Magnetization steps of spins 3/2 on a ring of 3 diamonds

All 9 sites have spin s = 3/2. H = Σ J Sᵢ·Sⱼ over 15 bonds:
J = 3 on 2–3, 5–6, 8–9
J = 1 on 1–2, 1–3, 1–8, 1–9, 2–4, 3–4, 4–5, 4–6, 5–7, 6–7, 7–8, 7–9
Bound the lowest energy E(S) of each total spin. With M the total Sᶻ, which M are provably the ground state's in H − hM?

Bounds on E(S) are rounded outwards (lower ones down, upper ones up). Gaps, steps and percentages come from the printed numbers.

The polarized state has E(27/2) = 12×2.25 + 3×6.75 = 47.25. A magnon Σ uᵢS⁻ᵢ lowers this by ε if εuᵢ = Σⱼ J sⱼ(uᵢ − uⱼ). Here Σⱼ J sⱼ is 6 on {1,4,7} and 7.5 on {2,3,5,6,8,9}, which leads to ε(ε − 9)(ε − 12)³(ε² − 9ε + 27/2)² = 0. The largest ε is 12 (3-fold). With each spin split into 2s spins 1/2, magnons are bosons whose hard cores and SᶻSᶻ repulsion (J > 0) only raise the energy, so E(27/2 − k) ≥ 47.25 − 12k, and ε is the saturation field. A mode with this ε has u = 1 on {2} and −1 on {3}, and 0 elsewhere. Others live on {5,6} and {8,9}. No bond joins these sets, so the bound is attained for k ≤ 3, and M jumps by at least 3 at h = 12.

For S = 9/2, split H − 3M into solvable pieces, whose minima add up to a lower bound. S(A) sums the spins on the sites A, and a ⊗ b → c gives the sizes of two spins and of their sum. M′ is a piece's own M:
  S₂·S₃ is least at 3/2 ⊗ 3/2 → 0: −3.75; likewise S₅·S₆ and S₈·S₉
  0.5 S(1,2,3)² − 1.5M′ is least at spin 1/2: 0.5×0.75 − 1.5×(1/2) = −0.375; likewise S(1,8,9)², S(2,3,4)², S(4,5,6)², S(5,6,7)² and S(7,8,9)²
Bonds in several pieces get their full J: 3×1 = 3 on 2–3 (and bonds equivalent by symmetry). The pieces' fields total 2×1.5 = 3 on every site. Subtract the squares' s(s+1) terms, 33.75. The sum is −3×3.75 − 6×0.375 − 33.75 = −47.25, so at M = S, E(S) ≥ −47.25 + 3S.

A moment bound minimizes ⟨H⟩ requiring only ⟨O†O⟩ ≥ 0 for spin polynomials O of a given degree (at degree 3, scalars and vectors on connected sites), and that S² acts as S(S+1) in the moments used. From degree 2 it also uses two facts about a sector's lowest state: ⟨[H, Sᵢ·Sⱼ×Sₖ]⟩ = 0, and ⟨[O, [H, O]]⟩ ≥ 0 for O = Σ c Sᵢ·Sⱼ. At S = 9/2 the sizes are 5 (<0.1 s), 52 (<0.1 s) and 192 (0.1 s) moments. Certified bounds on E(S), with the pieces retuned for each S:
S | multiplets | magnons ≥ | pieces ≥ | degree 1 ≥ | degree 2 ≥ | degree 3 ≥ | trial ≤
25/2 | 8 | 35.250 | 35.250 | 19.844 | 34.249 | 35.242 | 35.250
23/2 | 36 | 23.250 | 23.250 | 9.282 | 22.249 | 23.226 | 23.250
21/2 | 120 | 11.250 | 11.250 | −0.280 | 11.249 | 11.249 | 11.250
19/2 | 321 | −0.750 | 2.250 | −8.841 | 1.249 | 1.249 | 2.251
17/2 | 720 | −12.750 | −6.750 | −16.402 | −7.751 | −7.751 | −6.749
15/2 | 1392 | −24.750 | −15.750 | −22.962 | −15.751 | −15.751 | −15.749
13/2 | 2352 | −36.750 | −21.750 | −28.521 | −22.751 | −22.739 | −21.749
11/2 | 3501 | −48.750 | −27.750 | −33.079 | −28.750 | −28.702 | −27.749
9/2 | 4600 | −60.750 | −33.750 | −36.634 | −33.751 | −33.751 | −33.749
7/2 | 5300 | −72.750 | −36.750 | −39.186 | −35.740 | −35.586 | −34.749
5/2 | 5256 | −84.750 | −39.750 | −40.729 | −36.661 | −36.504 | −35.622
3/2 | 4269 | −96.750 | −42.750 | −41.251 | −36.529 | −36.453 | −36.446
1/2 | 2400 | −108.750 | −42.750 | −40.678 | −35.387 | −35.262 | −34.749

Relative to the spectrum's width, about 47.25 + 36.446 = 83.696, the worst gaps to the trial energies are 88% for magnons (at S = 1/2), 9.6% for pieces (at S = 1/2), 18% for degree 1 (at S = 25/2), 1.2% for degree 2 (at S = 5/2) and 1.2% for degree 3 (at S = 17/2).

M = S is lowest wherever its trial energy − hS is below the lower bound − hS′ of every other spin S′. That proves these steps below saturation:
  M = 9/2 between h = −33.749 + 35.586 = 1.837 and −27.75 + 33.749 = 5.999
  M = 15/2 between h = −15.749 + 21.75 = 6.001 and −6.75 + 15.749 = 8.999
  M = 21/2 between h = 11.25 − 2.25 = 9 and 23.25 − 11.25 = 12
The widest of these, at 1/3 of the full M, spans 35% of the saturation field. With the upper and lower bounds swapped, the same test shows that S = 1/2 is never lowest at any h ≥ 0. The table leaves M = 3/2, 5/2, 7/2, 11/2, 13/2, 17/2 and 19/2 undecided.